Three electrons on a ring with a lattice of two wells

Three electrons (ħ = m = 1) move in the continuum on a ring of circumference 4, with −2 ≤ x ≤ 2, in the potential v(x) = −0.2 cos(πx). They have the softened Coulomb repulsion w(r) = 1/√(r² + 0.25) along the chord r = (4/π)|sin(πΔx/4)|. E is the lowest doublet without flux. What does a flux Φ of half a quantum do?

Bounds, including those on w and one-electron levels, are rounded outwards (lower ones down, upper ones up). Tabulated gaps come from the printed numbers.

The lowest one-electron levels are:
Φ | orbital | free wavenumber | energy to first order in v | certified at least
0 | 1 | 0 | 0 + 0 | −0.005
0 | 2, 3 | ±(1/2)π | 1.234 + 0 ± 0.100 | 1.132, 1.332
0 | 4, 5 | ±π | 4.935 + 0 ± 0 | 4.934, 4.938
½ | 1, 2 | ±(1/4)π | 0.308 + 0 ± 0 | 0.303, 0.303
½ | 3, 4 | ±(3/4)π | 2.776 + 0 ± 0 | 2.779, 2.779
Dropping w gives E ≥ −2 × 0.005 + 1.132 = 1.122, and w ≥ w(4/π) ≥ 0.731 for each of three pairs raises that to 3.315.

A preliminary trial state gives E ≤ 4.22. Bazley's inequality w ≥ P[P(w + c)⁻¹P]⁻¹P − c holds for any projection P and shift c > 0. If P keeps the orbital products with energy under the cutoff 4.22 + 3c, all others stay at or above 4.22, and a finite matrix gives the bound. Projected singly, the pairs in the orbitals (1,1,2), even or odd under exchange, would trade means for harmonic means:
pair | number | ⟨w⟩ | 1/⟨1/(w + 0.7)⟩ − 0.7
(1,1) even | 1 | 1.137 | 1.057
(1,2) odd | 1.5 | 1.141 − 0.283 ≈ 0.858 | 0.841
(1,2) even | 0.5 | 1.141 + 0.283 ≈ 1.424 | 1.349
First order is about 1.122 + 1.137 + 1.5 × 0.858 + 0.5 × 1.424 ≈ 4.258. The cutoff 6.32 keeps 18 doublets and gives 4.202. The best trial state's main configurations in the first eight orbitals have these uncertified weights.
orbitals | energy | in that matrix's lowest state | in the best trial state
(1,1,2) | −2 × 0.005 + 1.132 = 1.122 | 0.9892 | 0.9881
(2,3,3) | 1.132 + 2 × 1.332 = 3.796 | 0.0074 | 0.0080
(1,2,5) | −0.005 + 1.132 + 4.938 = 6.065 | 0.0018 | 0.0019
(1,3,4) | −0.005 + 1.332 + 4.934 = 6.261 | 0.0016 | 0.0018
all others | – | under 0.0005 | 0.0002

Rayleigh–Ritz gives upper bounds, and gaps are relative to w's effect, 3.09.
c | cutoff | states | lower | upper | gap | time
0.7 | 6.32 | 18 | 4.202 | 4.217 | 0.49% | 40 ms
3 | 13.22 | 48 | 4.2113 | 4.2148 | 0.11% | 50 ms
7 | 25.22 | 128 | 4.21362 | 4.21389 | 0.0087% | 70 ms
15 | 49.22 | 338 | 4.213800 | 4.213823 | 0.00074% | 0.11 s
30 | 94.22 | 930 | 4.2138151 | 4.2138161 | 3.2×10⁻⁵% | 0.70 s
At the fixed cutoff 49.22, c = 0.75 gives 4.213657, c = 7.5 gives 4.213782, c = 15 gives 4.213800 and c = 16.5 gives only the omitted states' 49.22 − 3 × 16.5 = −0.28. Altogether 4.2138151 ≤ E ≤ 4.2138161. Even without w, the enclosures of the orbital energies would leave a gap of 4.5×10⁻⁷.

The same method encloses the other states.
state | bound without w | main orbitals and weight | lower | upper | minus E
lowest quartet at Φ = 0 | 2.459 | (1,2,3), over 99% | 5.223904 | 5.223924 | [1.0100879, 1.0101089]
lowest doublet at Φ = ½ | 0.909 | degenerate | 3.9969634 | 3.9969644 | [−0.2168527, −0.2168507]
lowest quartet at Φ = ½ | 3.385 | degenerate | 6.147860 | 6.147880 | [1.9340439, 1.9340649]
The flux lowers the ground state by between 0.2168507 and 0.2168527. The ground state is a doublet at both fluxes.

Other repulsions give:
w | ground state at Φ = 0 | at Φ = ½ | shift
0.1/√(r² + 0.25) | doublet [1.43764, 1.43765] | doublet [1.22239, 1.22240] | [−0.21526, −0.21524]
0.25/√(r² + 0.25) | doublet [1.90538, 1.90540] | doublet [1.69032, 1.69033] | [−0.21508, −0.21505]
0.5/√(r² + 0.25) | doublet [2.68029, 2.68030] | doublet [2.46510, 2.46511] | [−0.21520, −0.21518]
1.5/√(r² + 0.25) | doublet [5.72758, 5.72760] | doublet [5.50766, 5.50768] | [−0.21994, −0.21990]